Lower bounds from spin-reflection positivity for 1-vinylnaphthalene in the Hubbard model

The molecule is C₁₂H₁₀, with the SMILES C=Cc1cccc2ccccc12. Its 12 carbons, numbered in that order, have one π orbital each, and the 13 bonds are 1–2–…–12, 3–12 and 7–12. The Hamiltonian is H = −t Σ hᵢⱼ + U Σ nᵢ↑nᵢ↓, where hᵢⱼ = Σσ (c†ᵢσ cⱼσ + h.c.) hops along a bond. Here t = 1 and U = 1.5, so energies are in units of t.

E(M) is the lowest energy of this finite lattice model with 12 π electrons and Sᶻ = M, that is, with total spin at least M. We certify these energies and the spin gap.

Bounds are rounded outwards (lower ones down, upper ones up), unless marked ≈. Differences and percentages come from the printed numbers, and errors marked < are rounded up.

Atoms 1, 3, 5, 7, 9 and 11 form one sublattice, against six in the other, and we start from half the difference, M = 0. Exchange particles and holes for the down spins, with a sign on one sublattice. A state becomes a 924×924 matrix W, indexed by the occupations a of six up electrons and b of six down holes. H acts as L(W) = TW + WT + D∘W, where T is the spinless hopping, ∘ multiplies entries, and D(a, b) = 9 − 1.5a·b. The cross term is minus a Gram matrix.

Replacing a Hermitian W by |W| can't raise that term and changes no other, so some lowest state has W₀ ⪰ 0 (Lieb). If W ≻ 0 and L(W) ⪰ eW, then E(0) tr(W₀W) = tr(W₀L(W)) ≥ e tr(W₀W). This matrix form of Barta's bound needs only 924×924 factorizations for 853,776 amplitudes. The Hückel levels are ±2.365, ±1.732, ±1.469, ±1 (twice) and ±0.498. W = 1 has L(W) = 2T, so the lowest six give e ≈ 2×(−8.064) = −16.128. The best determinant found gives −11.62942 and a converged Lanczos vector −12.10436. Errors below are measured from the latter, as shares of the correlation energy between the two, 0.47494.

The matrix exp(−βT) is a projected spin-density-wave state, and multiplying its entries by exp(−gD), a Gutzwiller factor, keeps it positive. With tr W² = 1 and δ = 10⁻⁷ added to the diagonal, the largest e and the Rayleigh quotient bracket E(0) (a dash is below −100):

β | g = 0 | g = 0.05 | g = 0.1 | g = 0.2 | g = 0.3
0.3 | [−13.8, −6.8] | [−13.9, −6.4] | [−14.0, −6.1] | [−14.2, −5.4] | [−14.4, −4.8]
0.5 | [−12.93, −9.2] | [−13.05, −8.9] | [−13.2, −8.6] | [−13.5, −7.9] | [−13.7, −7.2]
0.7 | [−15.9, −10.5] | [−12.60, −10.3] | [−12.71, −10.1] | [−12.96, −9.6] | [−13.3, −8.9]
1.5 | [–, −11.72] | [−43, −11.86] | [−20.3, −11.93] | [−12.33, −11.87] | [−12.55, −11.57]
3 | [–, −11.65] | [−61, −11.85] | [−34, −11.99] | [−30, −12.071] | [−26, −11.90]
10 | [–, −11.62] | [–, −11.83] | [–, −11.97] | [–, −12.059] | [–, −11.90]

The best lower bound here, at β = 1.5 and g = 0.2, errs by 48%, and the best upper bound, at β = 3 and g = 0.2, by 7.0%. The latter state's own lower bound is worse than that of W = 1. Lanczos vectors grown from W = 1 needn't be positive, so δ is tuned for their lower bounds.

steps | least eigenvalue of W | δ | E(0) ≥ | error | E(0) ≤ | error
4 | −0.05 | 0.1 | −14.00 | 399% | −8.946 | 665%
8 | −0.01 | 0.1 | −12.55 | 94% | −11.795 | 65%
12 | −0.004 | 0.1 | −13.01 | 191% | −12.0954 | 1.9%
16 | −3×10⁻⁴ | 0.003 | −12.86 | 159% | −12.10411 | 0.053%
24 | −10⁻⁵ | 10⁻⁴ | −12.143 | 8.1% | −12.10436 | <0.003%

After 67 Lanczos steps, W's eigenvalues begin 0.948, 0.175, 0.144, 0.117 and 0.088, and 16 of the 924 are below 10⁻⁷. With δ = 10⁻⁷ it proves −12.10439 ≤ E(0) ≤ −12.10436, in 9.3 s. Other sectors go the same way.

M | size of W | free electrons | E(M) ≥ | E(M) ≤ | E(M) − E(M − 1)
0 | 924 | −16.128 | −12.1044 | −12.1043 | –
1 | 792 | −15.132 | −11.2948 | −11.2947 | [0.8095, 0.8097]
2 | 495 | −13.132 | −9.8100 | −9.8099 | [1.4847, 1.4849]
3 | 220 | −11.132 | −8.1879 | −8.1878 | [1.6220, 1.6222]
4 | 66 | −8.194 | −6.0272 | −6.0271 | [2.1606, 2.1608]
5 | 12 | −4.730 | −3.5108 | −3.5107 | [2.5163, 2.5165]
6 | 1 | 0.000 | 0.0000 | 0.0000 | [3.5107, 3.5108]

So the ground state is a singlet, and the lowest state of higher spin is 0.8095 to 0.8097 above it, against 0.996 for free electrons.